Is there a gap in a qutrit chain with the moves 01 ↔ 02 and 10 ↔ 20?

Each site of an infinite chain has the states |0⟩, |1⟩, |2⟩, and H = Σhᵢ, where hᵢ acts on 2 consecutive sites as P₁ + P₂ + P₃, with orthogonal projectors on
P₁: |01⟩ − 2|02⟩
P₂: 2|10⟩ − |20⟩
P₃: |11⟩
Bound Δ, the infimum of the positive spectrum over all finite defects and domain walls between zero-energy states.

All bounds are rounded outwards (lower ones down, upper ones up). The percentage width comes from the printed bounds.

The moves conserve the count N(1) + N(2). Up to period 3, the repeating patterns on which no term acts are 0, 2, 12 and 122.

Upper bounds. H maps a finite defect in such patterns only to other shapes and positions of it, and any positive level among these is at least Δ. A search of hundreds of defects for low levels gave these examples:
- …000 1 000… and …000 2 000… form a closed class, which stays in place. On it 5H = [[5,−4], [−4,5]]. Here the lowest level is 1/5.
- …222 11 000… and …222 12 000… form a closed class, which stays in place. On it 5H = [[9,−2], [−2,1]]. Here the lowest level is (5 − 2√5)/5 ≤ 0.1056.
- …000 11 000…, …000 21 000…, …000 12 000… and …000 22 000… form a closed class, which stays in place. On it 5H = [[10,−2,−2,0], [−2,8,0,−2], [−2,0,2,−2], [0,−2,−2,5]]. Here the lowest level is at most 0.0874865, a root of 25x³ − 100x² + 100x − 8.

On 3 sites, h₁+h₂ splits the strings on which it acts into connected classes:
001 002 (and 3 more with this spectrum): [[1,−2], [−2,4]]/5, eigenvalues 0, 1
010 020: [[5,−4], [−4,5]]/5, eigenvalues 1/5, 9/5
011 021: [[6,−2], [−2,4]]/5, characteristic polynomial 5x² − 10x + 4, eigenvalues (5 − √5)/5, (5 + √5)/5
101 102 201 202: [[5,−2,−2,0], [−2,8,0,−2], [−2,0,2,−2], [0,−2,−2,5]]/5, eigenvalues 0, 1 (×2), 2
110 120: [[9,−2], [−2,1]]/5, characteristic polynomial 5x² − 10x + 1, eigenvalues (5 − 2√5)/5, (5 + 2√5)/5
111: 2
112 (and 1 more with this spectrum): 1

A short certificate, checked exactly, is M = 0.508{h₁,h₂} + 0.492{h₂,h₃} + {h₁,h₃} + ΣᵢΣ_P aᵢ(P) Pᵢ ≥ 0, where h = ΣP:
projector | a₁, a₂, a₃ | 1 − Σa
P₁ | 0.33, 0.6, 0.01 | 0.06
P₂ | 0.001, 0.501, 0.438 | 0.06
P₃ | 0.413, 0.446, 0.081 | 0.06
The anticommutators have total weight 1 at each distance up to 2, as in H², and farther terms commute and have products ≥ 0. So the translates of M add up to at most H² − 0.06H, and Δ ≥ 0.06. On the tightest classes of connected states on which a term acts, M is
0001 0002: [[1,−2], [−2,4]]/500, eigenvalues 0, 1/100
0010 0020: eigenvalues 0.0236, 1.64
0011 0021: [[1989,−2184], [−2184,2400]]/5000, eigenvalues 0.000171, 0.878
0100 0200: eigenvalues 0.0000411, 1.48
0101 0102 0201 0202: eigenvalues 0.0000411, 0.294, 1.48, 4.19
0110 0120 0210 0220: [[5432,−1330,−2438,800], [−1330,584,800,−730], [−2438,800,4736,−2038], [800,−730,−2038,1679]]/2500, eigenvalues 0.000146, 0.336, 1.24, 3.40
1000 2000: [[4,−2], [−2,1]]/5000, eigenvalues 0, 1/1000
1001 1002 2001 2002: [[1614,−3220,−802,1600], [−3220,6444,1600,−3202], [−802,1600,411,−820], [1600,−3202,−820,1641]]/5000, eigenvalues 0, 1/1000, 1/100, 2.01
1011 1021 2011 2021: eigenvalues 0.000171, 0.878, 0.881, 3.02
1012 1022 2012 2022: eigenvalues 0, 1/1000, 3/5, 1.62
1100 1200: [[8133,−2018], [−2018,501]]/5000, eigenvalues 0.0000535, 1.73
1101 1102 1201 1202: eigenvalues 0.0000535, 0.158, 1.73, 4.57
2101 2102 2201 2202: eigenvalues 0, 1/100, 0.501, 299/200
2110 2120: [[3959,−930], [−930,219]]/2500, eigenvalues 0.000203, 1.67

Lower bounds. Let εₘ be the least nonzero level of m consecutive terms with open ends. Terms more than 1 apart commute, so their products are ≥ 0, and ‖h‖ ≤ 1. Squaring the block and adding its translates, as Knabe did, then gives Δ ≥ (mεₘ − 1)/(m − 1), which no length below makes positive. Gosset and Mozgunov's weights j(m + 1 − j) on the terms give (ε₇ − 1/12) at m = 7. More flexibly, a semidefinite program makes Σᵢⱼhᵢhⱼ/(m − |i − j|) − γΣhᵢ/m + Y⊗1 − 1⊗Y ≥ 0 on the block, where Y acts on the excited states of m − 1 terms, within each class of strings that they connect. Over all translates Y cancels and only distant products are missing, so H² ≥ γH and Δ ≥ γ.
m | largest matrix | εₘ ≥ | in the class of | Gosset–Mozgunov | unknowns in Y | γ | seconds
2 | 4 | 0.1055 | 110 | none | 3 | none | 0.03
3 | 4 | 0.0874 | 0110 | none | 22 | 0.0874864 | 0.1
4 | 8 | 0.0874 | 00110 | none | – | not run | 0.07
5 | 16 | 0.0874 | 000110 | none | – | not run | 0.2
6 | 16 | 0.0874 | 0000110 | none | – | not run | 0.4
7 | 32 | 0.0874 | 00000110 | 0.00406 | – | not run | 1

What mattered at m = 3. Each version of that inequality is limited by a worst block state (uncertified), whose products at distance 0, 1, … add up to about the best γ, in units of its energy. With Y = 0 it has 33, 50, 17% of its energy on successive terms (averaged over degenerate states), whereas Y forces equal shares.
version | % of its energy in the leading parts of h | products by distance | γ
Y = 0 | P₂: 50, P₃: 50 | 1.000, −1.342, ≈0 | none
no products beyond distance 1 | P₃: 50, P₂: 40, P₁: 10 | 1.000, −1.000 | none
full | P₃: 52, P₂: 43, P₁: 5 | 1.0000, −0.9585, 0.0459 | 0.0874864

So 0.0874864 ≤ Δ ≤ 0.0874865, a width of under 0.001% of the upper bound.